Is there a gap in a weighted Fredkin chain?

Each site of an infinite chain has the states |u⟩, |d⟩, and H = Σhᵢ, where hᵢ acts on 3 consecutive sites as P₁ + P₂, with orthogonal projectors on
P₁: |udu⟩ − 2|uud⟩
P₂: |dud⟩ − 3|udd⟩
Bound Δ, the infimum of the positive spectrum over all finite defects and domain walls between zero-energy states.

All bounds are rounded outwards (lower ones down, upper ones up). The percentage width comes from the printed bounds.

The moves conserve the count N(d). Up to period 3, the repeating patterns on which no term acts are u and d.

Upper bounds. H maps a finite defect in such patterns only to other shapes and positions of it, and any positive level among these is at least Δ (z is the Bloch phase per step, tried at ±1). A search of hundreds of defects for low levels gave these examples:
- …ddd u ddd… only hops, in steps of 1. On it 10H = 10 − 3z − 3z⁻¹. At z = 1 this is 2/5.
- …uuu d uuu… only hops, in steps of 1. On it 5H = 5 − 2z − 2z⁻¹. At z = 1 this is 1/5.
- …ddd uudd uuu… reaches more than 1000 shapes. Keeping 3, 10, 40, 200, 1000 of them, always adding the narrowest neighbour (widths up to 5, 6, 8, 15, 29), and minimizing ⟨H²⟩/⟨H⟩, which ignores zero modes, gives Δ ≤ 0.910, 0.457, 0.0894, 0.007102, 0.00707418.

On 4 sites, h₁+h₂ splits the strings on which it acts into connected classes:
uuud uudu uduu: [[4,−2,0], [−2,5,−2], [0,−2,1]]/5, eigenvalues 0, 3/5, 7/5
uudd udud: [[17,−7], [−7,3]]/10, characteristic polynomial 50x² − 100x + 1, eigenvalues (10 − 7√2)/10, (10 + 7√2)/10
uddu duud dudu: [[9,0,−3], [0,8,−4], [−3,−4,3]]/10, characteristic polynomial x(50x² − 100x + 49), eigenvalues 0, (10 − √2)/10, (10 + √2)/10
uddd dudd ddud: [[9,−3,0], [−3,10,−3], [0,−3,1]]/10, eigenvalues 0, 7/10, 13/10

On 5 sites, h₁+h₂+h₃ has these classes:
uuuud uuudu uuduu uduuu: [[4,−2,0,0], [−2,5,−2,0], [0,−2,5,−2], [0,0,−2,1]]/5, characteristic polynomial x(x − 1)(25x² − 50x + 17), eigenvalues 0, (5 − 2√2)/5, 1, (5 + 2√2)/5
uuudd uudud uuddu uduud ududu: [[17,−7,0,0,0], [−7,11,0,−4,0], [0,0,17,0,−7], [0,−4,0,10,−4], [0,0,−7,−4,5]]/10, characteristic polynomial 6250x⁵ − 37500x⁴ + 78625x³ − 66250x² + 18140x − 147, eigenvalues 0.00836, 0.507, 1.23, 2.04, …
uuddd ududd uddud duudd dudud: [[17,−7,0,0,0], [−7,12,−3,0,0], [0,−3,10,0,−3], [0,0,0,17,−7], [0,0,−3,−7,4]]/10, eigenvalues 0.00918, 0.593, 1.16, 2.02, …
udduu duuud duudu duduu (and 1 more with this spectrum): [[9,0,0,−3], [0,8,−4,0], [0,−4,10,−4], [−3,0,−4,3]]/10, characteristic polynomial x(x − 1)(50x² − 100x + 41), eigenvalues 0, (10 − 3√2)/10, 1, (10 + 3√2)/10
udddu duddu dduud ddudu: [[9,−3,0,0], [−3,10,0,−3], [0,0,8,−4], [0,−3,−4,3]]/10, characteristic polynomial x(x − 1)(100x² − 200x + 89), eigenvalues 0, (10 − √11)/10, 1, (10 + √11)/10

Lower bounds. Let εₘ be the least nonzero level of m consecutive terms with open ends. Terms more than 2 apart commute, so their products are ≥ 0, and ‖h‖ ≤ 1. Squaring the block and adding its translates, as Knabe did, then gives Δ ≥ (mεₘ − 2²)/(m − 2), which no length below makes positive. More flexibly, a semidefinite program makes Σᵢⱼhᵢhⱼ/(m − |i − j|) − γΣhᵢ/m + Y⊗1 − 1⊗Y ≥ 0 on the block, where Y acts on the excited states of m − 1 terms, within each class of strings that they connect. Over all translates Y cancels and only distant products are missing, so H² ≥ γH and Δ ≥ γ.
m | largest matrix | εₘ ≥ | in the class of | unknowns in Y | γ | seconds
3 | 5 | 0.00835 | uuudd | 12 | fails (≈ −0.27) | 0.02
4 | 9 | 0.00766 | uudddu | 54 | fails (≈ −0.0031) | 0.03
5 | 14 | 0.00728 | uuddduu | 200 | 0.007061 | 0.1
6 | 28 | 0.00718 | uuddduuu | 720 | 0.0070719 | 0.3
7 | 48 | 0.00711 | uudddduuu | 2520 | 0.00707370 | 4
8 | 90 | 0.00709 | uudddduuuu | – | not run | 0.08
9 | 165 | 0.00708 | uuddddduuuu | – | not run | 0.2

What mattered at m = 6. Each version of that inequality is limited by a worst block state (uncertified), whose products at distance 0, 1, … add up to about the best γ, in units of its energy. With Y = 0 it has 47, 47, 5, 1, <1, ≈0% of its energy on successive terms, whereas Y forces equal shares.
version | % of its energy in the leading parts of h | products by distance | γ
Y = 0 | P₁: 53, P₂: 47 | 1.000, −1.123, −0.077, 0.0001, ≈0, ≈0 | none
no products beyond distance 2 | P₁: 51, P₂: 49 | 1.0000, −0.9821, −0.0111 | 0.00684
full | P₁: 51, P₂: 49 | 1.0000, −0.9830, −0.0100, 0.0001, ≈0, ≈0 | 0.0070719

So 0.00707370 ≤ Δ ≤ 0.00707418, a width of 0.0068% of the upper bound.